Two electrons in H₇⁵⁺, with neighbouring nuclei 0.8 bohr apart

Nuclei of charges 1, 1, 1, 1, 1, 1 and 1 are fixed with the last six 0.8 bohr from the first, along ±x, ±y and ±z. In atomic units and in the continuum, an electron has h = −∇²/2 − Σ Zₖ/rₖ. Bound the lowest level E of H = h₁ + h₂ + 1/r₁₂.

Final and intermediate bounds are rounded outwards (lower ones down, upper ones up). Gaps come from the printed bounds.

1. The united atom. Sharing the kinetic energy and the repulsion as 1/7, 1/7, 1/7, 1/7, 1/7, 1/7, 1/7 makes H an average of ions of charge 7. Their bare ground state has ⟨r₁₂⟩ = 5/16, so Bazley's projection gives E ≥ −49 + min(16/5, 147/8) = −45.8.

2. The two lowest levels e₁ and e₂ of h. With K = (κ² − ∇²)/2, each 1/rₖ is K/κ on e^(−κrₖ) and at most K/(2κ) on its K-orthogonal complement (Coulomb Sturmians). In K's inner product their normalized overlap is S = (1 + κd)e^(−κd) at distance d. So h's nth level is at least −κ²/2 if Σ Zₖ + λₙ ≤ 2κ, where λₙ is the nth largest eigenvalue of SₖₗZₗ.
At κ = 4.24, S is at most 0.1478 (d = 0.8), 0.0479 (d = 0.8√2) and 0.0089 (d = 1.6), and λ₁ is at most the largest row sum with the weights 1, 0.54, 0.54, 0.54, 0.54, 0.54, 0.54:
nucleus 1: 1 + 3.24·0.1478 ≤ 1.479
nuclei 2, 3, 4, 5, 6 and 7: 1 + (0.1478 + 2.16·0.0479 + 0.54·0.0089)/0.54 ≤ 1.475
As 7 + 1.479 ≤ 2·4.24, e₁ ≥ −4.24²/2 ≥ −8.99.
At κ = 4.12, S, rounded up by less than 0.001, is 0.160, 0.054 and 0.011, and by interlacing λ₂ is at most the largest absolute row sum after removing nucleus 1:
nuclei 2, 3, 4, 5, 6 and 7: 1 + 4·0.054 + 0.011 = 1.227
As 7 + 1.227 ≤ 2·4.12, e₂ ≥ −8.49. Without repulsion, E ≥ −2·8.99 = −17.98.

3. Projecting on the unknown orbital. With Δ = e₂ − e₁, the dipole sum rule limits each coordinate's variance in h's ground state to 1/(2Δ), so ⟨r₁₂⟩ ≤ √(3/Δ) for two electrons in it. Bazley's bound 2e₁ + min(√(Δ/3), Δ) rises with both levels, so their lower bounds may stand in.
E ≥ −2·8.99 + min(√(0.5/3), 0.5) ≥ −17.58.

4. A trial state. Put both electrons in (1 + s)e^(−s) at nucleus 1, with s = 2.8r. Its kinetic energy is (3/14)·2.8², its self-repulsion is (5373/12544)·2.8, and its potential is 2.8·v(s), with v = 1/s − (1/s + 19/14 + 5s/7 + s²/7)e^(−2s).
Charge 1 at the centre: v = 9/14.
Charge 6 at distance 0.8: s = 2.24 and v ≥ 0.39973.
So E ≤ (3/7)·2.8² − 5.6·(9/14 + 6·0.39973) + (5373/12544)·2.8 ≤ −12.47.

Result: −17.58 ≤ E ≤ −12.47. Relative to the trial state's total binding, 12.47, the gaps are 267% (united atom), 44.2% (no repulsion) and 41.0% (sum rule). A Gaussian basis gives e₁ ≈ −6.94 and e₂ ≈ −4.47 (uncertified), with which step 3 would give −12.97.

Second case. Nuclei of charges 1, 1, 1, 1, 1, 1 and 1 are fixed with the last six 1.1 bohr from the first, along ±x, ±y and ±z.

1. The united atom. As in the last case.

2. The two lowest levels e₁ and e₂ of h.
At κ = 4.09, S is at most 0.0612 (d = 1.1), 0.0128 (d = 1.1√2) and 0.0013 (d = 2.2), and λ₁ is at most the largest row sum with the weights 1, 0.49, 0.49, 0.49, 0.49, 0.49, 0.49:
nucleus 1: 1 + 2.94·0.0612 ≤ 1.180
nuclei 2, 3, 4, 5, 6 and 7: 1 + (0.0612 + 1.96·0.0128 + 0.49·0.0013)/0.49 ≤ 1.178
As 7 + 1.180 ≤ 2·4.09, e₁ ≥ −4.09²/2 ≥ −8.37.
At κ = 4.03, S, rounded up by less than 0.001, is 0.065, 0.014 and 0.002, and by interlacing λ₂ is at most the largest absolute row sum after removing nucleus 1:
nuclei 2, 3, 4, 5, 6 and 7: 1 + 4·0.014 + 0.002 = 1.058
As 7 + 1.058 ≤ 2·4.03, e₂ ≥ −8.13. Without repulsion, E ≥ −2·8.37 = −16.74.

3. Projecting on the unknown orbital.
E ≥ −2·8.37 + min(√(0.24/3), 0.24) = −16.5.

4. A trial state. Put both electrons in (1 + s)e^(−s) at nucleus 1, with s = 2.3r. Its kinetic energy is (3/14)·2.3², its self-repulsion is (5373/12544)·2.3, and its potential is 2.3·v(s), with v = 1/s − (1/s + 19/14 + 5s/7 + s²/7)e^(−2s).
Charge 1 at the centre: v = 9/14.
Charge 6 at distance 1.1: s = 2.53 and v ≥ 0.36686.
So E ≤ (3/7)·2.3² − 4.6·(9/14 + 6·0.36686) + (5373/12544)·2.3 ≤ −9.83.

Result: −16.5 ≤ E ≤ −9.83. Relative to the trial state's total binding, 9.83, the gaps are 366% (united atom), 70.3% (no repulsion) and 67.9% (sum rule). A Gaussian basis gives e₁ ≈ −5.49 and e₂ ≈ −3.84 (uncertified), with which step 3 would give −10.24.